The hyperfine ground state of a donor with 63 nuclei

A spin 1/2, S₁, has H = Σ A S₁·I (model values, MHz) with 1 × ²⁰⁹Bi (I = 9/2, A = 60), 4 × ²⁹Si (I = 1/2, A = 50), 4 × ²⁹Si (I = 1/2, A = 40), 6 × ²⁹Si (I = 1/2, A = 30), 12 × ²⁹Si (I = 1/2, A = 24), 12 × ²⁹Si (I = 1/2, A = 6) and 24 × ²⁹Si (I = 1/2, A = 3). Bound the lowest energy E₀.

Bounds are rounded outwards (lower ones down, upper ones up), term by term in the sums for δ. Errors come from the printed bounds.

E₀ is at least the sum of the minima of H's parts, and for spins a ≤ b a dot product lies between −a(b+1) and ab. Nucleus by nucleus, E₀ ≥ −60×(1/2)×(9/2 + 1) − 4×50×(1/2)×(1/2 + 1) − 4×40×(1/2)×(1/2 + 1) − 6×30×(1/2)×(1/2 + 1) − 12×24×(1/2)×(1/2 + 1) − 12×6×(1/2)×(1/2 + 1) − 24×3×(1/2)×(1/2 + 1) = −894.

Call the groups' total spins S₂ to S₈. A star of bonds has no sign problem, so by Perron–Frobenius the ground state has each at its largest size, K = 9/2 for S₂, 4×1/2 = 2 for S₃, 4×1/2 = 2 for S₄, 6×1/2 = 3 for S₅, 12×1/2 = 6 for S₆, 12×1/2 = 6 for S₇ and 24×1/2 = 12 for S₈. Lieb–Mattis gives its total spin, S = |9/2 + 2 + 2 + 3 + 6 + 6 + 12 − 1/2| = 35. The collinear state gives E₀ ≤ −(1/2)×(60×9/2 + 50×2 + 40×2 + 30×3 + 24×6 + 6×6 + 3×12) = −378, and group by group E₀ ≥ −60×(1/2)×(9/2 + 1) − 50×(1/2)×(2 + 1) − 40×(1/2)×(2 + 1) − 30×(1/2)×(3 + 1) − 24×(1/2)×(6 + 1) − 6×(1/2)×(6 + 1) − 3×(1/2)×(12 + 1) = −484.5.

Slice the couplings into nested layers, each with one coupling to a sum of spins S(…):
  10 S₁·S₂ ≥ −10×(1/2)×(9/2 + 1) = −27.5
  10 S₁·S(2,3) ≥ −10×(1/2)×(13/2 + 1) = −37.5
  10 S₁·S(2,3,4) ≥ −10×(1/2)×(17/2 + 1) = −47.5
  6 S₁·S(2,3,4,5) ≥ −6×(1/2)×(23/2 + 1) = −37.5
  18 S₁·S(2…6) ≥ −18×(1/2)×(35/2 + 1) = −166.5
  3 S₁·S(2…7) ≥ −3×(1/2)×(47/2 + 1) = −36.75
  3 S₁·S(2…8) ≥ −3×(1/2)×(71/2 + 1) = −54.75
So E₀ ≥ −408.

For spin 1/2 and A > 0 the ground state has every group up and the central spin down, mixed with single flip-flops. Its energy is −ΣAK/2 − δ, where the secular equation reads δ = Σ A²K/(2ΣAK + 2δ − A). Here 2ΣAK = 1512 and A²K = 60²×9/2 = 16200, 50²×2 = 5000, 40²×2 = 3200, 30²×3 = 2700, 24²×6 = 3456, 6²×6 = 216, 3²×12 = 108. The right side falls with δ, so upper and lower bounds alternate, starting from half the largest A:
  δ ≤ 30 gives δ ≥ 16200/1512 + 5000/1522 + 3200/1532 + 2700/1542 + 3456/1548 + 216/1566 + 108/1569 ≥ 10.71 + 3.28 + 2.08 + 1.75 + 2.23 + 0.13 + 0.06 = 20.24
  δ ≥ 20.24 gives δ ≤ 16200/1492.48 + 5000/1502.48 + 3200/1512.48 + 2700/1522.48 + 3456/1528.48 + 216/1546.48 + 108/1549.48 ≤ 10.86 + 3.33 + 2.12 + 1.78 + 2.27 + 0.14 + 0.07 = 20.57
  δ ≤ 20.57 gives δ ≥ 16200/1493.14 + 5000/1503.14 + 3200/1513.14 + 2700/1523.14 + 3456/1529.14 + 216/1547.14 + 108/1550.14 ≥ 10.849 + 3.326 + 2.114 + 1.772 + 2.26 + 0.139 + 0.069 = 20.529
  δ ≥ 20.529 gives δ ≤ 16200/1493.058 + 5000/1503.058 + 3200/1513.058 + 2700/1523.058 + 3456/1529.058 + 216/1547.058 + 108/1550.058 ≤ 10.851 + 3.327 + 2.115 + 1.773 + 2.261 + 0.14 + 0.07 = 20.537
So E₀ ≥ −(1512/4 + 20.537) = −398.537, and E₀ ≤ −398.529.

From above, couple spins of sizes a and b to c (a ⊗ b → c), step by step. In a coupled state Sᵢ acts as gᵢS(X) (projection theorem), with g = 1 at first. Joining X to Y adds the energy G times the product S(X)·S(Y), where G = Σ A gᵢgⱼ over the bonds between them:
  Align S(2…6) to 35/2: g = 4/35 for spin 2, 6/35 for spin 3, 9/35 for spin 9/2 and 12/35 for spin 6.
  Align S(7,8) to 18: g = 1/3 for spin 6 and 2/3 for spin 12.
  S₁ with S(2…6), 1/2 ⊗ 35/2 → 17: product (306 − 0.75 − 323.75)/2 = −9.25, G = 60×(9/35) + 50×(4/35) + 40×(4/35) + 30×(6/35) + 24×(12/35) = 1368/35, energy −12654/35; g scales by (0.75 − 9.25)/306 = −1/36 and 37/36.
  S(1…6) with S(7,8), 17 ⊗ 18 → 35: product (1260 − 306 − 342)/2 = 306, G = 6×(−1/36)×(1/3) + 3×(−1/36)×(2/3) = −1/9, energy −34.
So E₀ ≤ −12654/35 − 34 = −13844/35, with S = 35.

Diagonalizing 8 states certifies −398.5339 ≤ E₀ ≤ −398.5338 MHz. Measured from the upper end, and relative to the 20.5338 that it gains below the collinear state, the errors are 2413% for nuclei, 419% for groups, 46% for layers, 0.016% for δ's lower bound on E₀ and 15% for the coupled state. At total Sᶻ = 35, ⟨Sᶻ⟩ ≈ −0.473 for S₁, 4.486 for S₂, 1.996 for S₃, 1.997 for S₄, 2.998 for S₅, 5.997 for S₆, 6.000 for S₇ and 12.000 for S₈, which add up to it apart from rounding.